Bound states of a network with nine attractive vertices and three leads

The wires are AC, BD, EH, EL, GI, KL, KM of length 1; BC, FG, IJ, JK of length 2; AB, CF, DE, HL of length 3. Half-infinite leads start at B, G and H. A continuous ψ has the energy ∫ψ′² + Σαψ(vertex)², with α = −1 at A, C, D, F, G, I, J, K and L; α = 0 at B, E, H and M. Count the levels λ = −κ² below the continuum, and bound them.

Bounds on λ and κ are rounded outwards (lower ones down, upper ones up), and for the supersolution κ coth κℓ is rounded down and κ/sinh κℓ up. Percentages and factors come from the printed bounds, and are rounded up.

For given vertex values, named after the vertices, the least energy is approached with ψ linear on the wires and nearly constant on the leads:

A²/3 + 11B²/6 + 5C²/6 + D²/3 + 7E²/3 − F²/6 + G²/2 + 4H²/3 + I²/2 + 3K²/2 + 4L²/3 + M² − 2AB/3 − 2AC − BC − 2BD − 2CF/3 − 2DE/3 − 2EH − 2EL − FG − 2GI − 2HL/3 − IJ − JK − 2KL − 2KM
= (M − K)² + (1/3)(A − B − 3C)² + (3/2)(B − C − 2D/3)² − (11/3)(C + 3D/11 + F/11)² − (2/33)(D + 11E/2 − 3F/2)² + (1/2)(G − F − 2I)² − (1/2)(F + E + 2I)² + (4/3)(H − 3E/4 − L/4)² + (47/12)(E + 12I/47 − 15L/47)² + (23/94)(I − 47J/23 + 30L/23)² − (47/46)(J + 23K/47 − 30L/47)² + (35/47)(K − 62L/35)² − (52/35)L².

With five negative squares, there are exactly five negative levels.

Cutting every wire at its midpoint lowers all levels, and forcing ψ = 0 at a vertex's neighbours raises the lowest. Either way, each attractive vertex is left at the centre of a star, whose κ solves one equation.

vertex | cut star | pinned star
A, D | κ[tanh(κ/2) + tanh(3κ/2)] = 1, κ ≤ 0.816 | unbound: Σ1/ℓ = 4/3 ≥ 1
C | κ[tanh(κ/2) + tanh(κ) + tanh(3κ/2)] = 1, κ ≤ 0.627 | unbound: Σ1/ℓ = 11/6 ≥ 1
F | κ[tanh(κ) + tanh(3κ/2)] = 1, κ ≤ 0.714 | κ[coth(2κ) + coth(3κ)] = 1, κ ≥ 0.323
G | κ[1 + tanh(κ/2) + tanh(κ)] = 1, κ ≤ 0.562 | unbound: Σ1/ℓ = 3/2 ≥ 1
I | κ[tanh(κ/2) + tanh(κ)] = 1, κ ≤ 0.888 | unbound: Σ1/ℓ = 3/2 ≥ 1
J | κ[2 tanh(κ)] = 1, κ ≤ 0.772 | unbound: Σ1/ℓ = 1 ≥ 1
K | κ[2 tanh(κ/2) + tanh(κ)] = 1, κ ≤ 0.745 | unbound: Σ1/ℓ = 5/2 ≥ 1
L | κ[2 tanh(κ/2) + tanh(3κ/2)] = 1, κ ≤ 0.693 | unbound: Σ1/ℓ = 7/3 ≥ 1

So −0.789 ≤ λ₁ ≤ −0.104.

For given vertex values, the least energy plus κ²∫ψ² is a quadratic form. Its matrix Q has the diagonal α + κ×(leads) + Σκ coth κℓ and the off-diagonals −κ/sinh κℓ. At κ = 0.71, (κ coth κℓ, κ/sinh κℓ) is (1.162, 0.921) for ℓ = 1; (0.798, 0.365) for ℓ = 2; (0.730, 0.172) for ℓ = 3. Rounded down and applied to (6, 2, 5, 3, 3, 12, 15, 2, 22, 20, 10, 6, 8), Q gives

A: 0.892×6 − 0.172×2 − 0.921×5 = 0.403
B: 3.400×2 − 0.172×6 − 0.365×5 − 0.921×3 = 1.18
C: 1.690×5 − 0.921×6 − 0.365×2 − 0.172×12 = 0.13
D: 0.892×3 − 0.921×2 − 0.172×3 = 0.318
E: 3.054×3 − 0.172×3 − 0.921×(2 + 6) = 1.278
F: 0.528×12 − 0.172×5 − 0.365×15 = 0.001
G: 1.670×15 − 0.365×12 − 0.921×22 = 0.408
H: 2.602×2 − 0.921×3 − 0.172×6 = 1.409
I: 0.960×22 − 0.921×15 − 0.365×20 = 0.005
J: 0.596×20 − 0.365×(22 + 10) = 0.24
K: 2.122×10 − 0.365×20 − 0.921×(6 + 8) = 1.026
L: 2.054×6 − 0.921×(3 + 10) − 0.172×2 = 0.007
M: 1.162×8 − 0.921×10 = 0.086

Such a positive vector with no negative row (a supersolution) makes Q positive semidefinite, so λ₁ ≥ −0.5041. In general Q has one negative pivot for each level below −κ². Take the pivots from A to M.

At κ = 0.7 they are 0.880, 3.34, 0.611, 0.586, 2.99, 0.459, 1.35, 2.29, 0.320, 0.159, 1.26, 0.974, 0.0059, and at 0.699 the negative one is M's −0.065, so −0.4900 ≤ λ₁ ≤ −0.4886.
At κ = 0.609 they are 0.762, 3.04, 0.191, 0.264, 2.73, −0.022, 8.65, 2.07, 0.738, 0.240, 1.32, 0.902, 0.069, and at 0.608 the negative ones are F's −0.047 and M's −0.031, so −0.3709 ≤ λ₂ ≤ −0.3696.
At κ = 0.526 they are 0.663, 2.78, −0.240, 0.608, 2.67, 0.360, 0.803, 1.84, −0.375, 0.811, 1.64, 0.636, 0.0092, and at 0.525 the negative ones are C's −0.25, I's −0.39 and M's −0.0012, so −0.2767 ≤ λ₃ ≤ −0.2756.
At κ = 0.275 they are 0.431, 2.05, −1.94, 0.116, 1.69, −0.092, 3.32, 1.17, 0.246, −0.820, 1.88, 0.201, 0.00070, and at 0.274 the negative ones are C's −1.9, F's −0.094, J's −0.85 and M's −0.020, so −0.07563 ≤ λ₄ ≤ −0.07507.
At κ = 0.211 they are 0.392, 1.88, −2.46, 0.052, 0.543, −0.671, 1.11, 0.670, −0.892, 0.323, 0.829, −1.45, 0.0020, and at 0.21 the negative ones are C's −2.5, F's −0.73, I's −0.97, L's −1.6 and M's −0.016, so −0.04453 ≤ λ₅ ≤ −0.04410.

Against those upper bounds, κ² of the deepest cut stars overstates the binding energies by at most 62%, 81%, a factor of 2.5, a factor of 8.0 and a factor of 13, and the supersolution, with κ set just above the numerical ground state's, overstates the first by at most 3.2%.

With R the inverse of the zero-energy form's matrix, changing one α by −1/Rᵥᵥ makes that form singular, and a level passes through zero.

vertex | α | Rᵥᵥ | the count becomes
A | −1 | −22/13 | 4 for α ≥ −9/22 ≈ −0.409
B | 0 | −10/13 | 4 for α ≥ 13/10 ≈ 1.30
C | −1 | −9/13 | 4 for α ≥ 4/9 ≈ 0.444
D | −1 | −339/52 | 4 for α ≥ −287/339 ≈ −0.847
E | 0 | −3/52 | 4 for α ≥ 52/3
F | −1 | −147/52 | 4 for α ≥ −95/147 ≈ −0.646
G | −1 | −3/52 | 4 for α ≥ 49/3
H | 0 | 25/52 | 6 for α < −52/25 ≈ −2.08
I | −1 | −10/13 | 4 for α ≥ 3/10 ≈ 0.300
J | −1 | −9/13 | 4 for α ≥ 4/9 ≈ 0.444
K | −1 | −10/13 | 4 for α ≥ 3/10 ≈ 0.300
L | −1 | −35/52 | 4 for α ≥ 17/35 ≈ 0.486
M | 0 | 3/13 | 6 for α < −13/3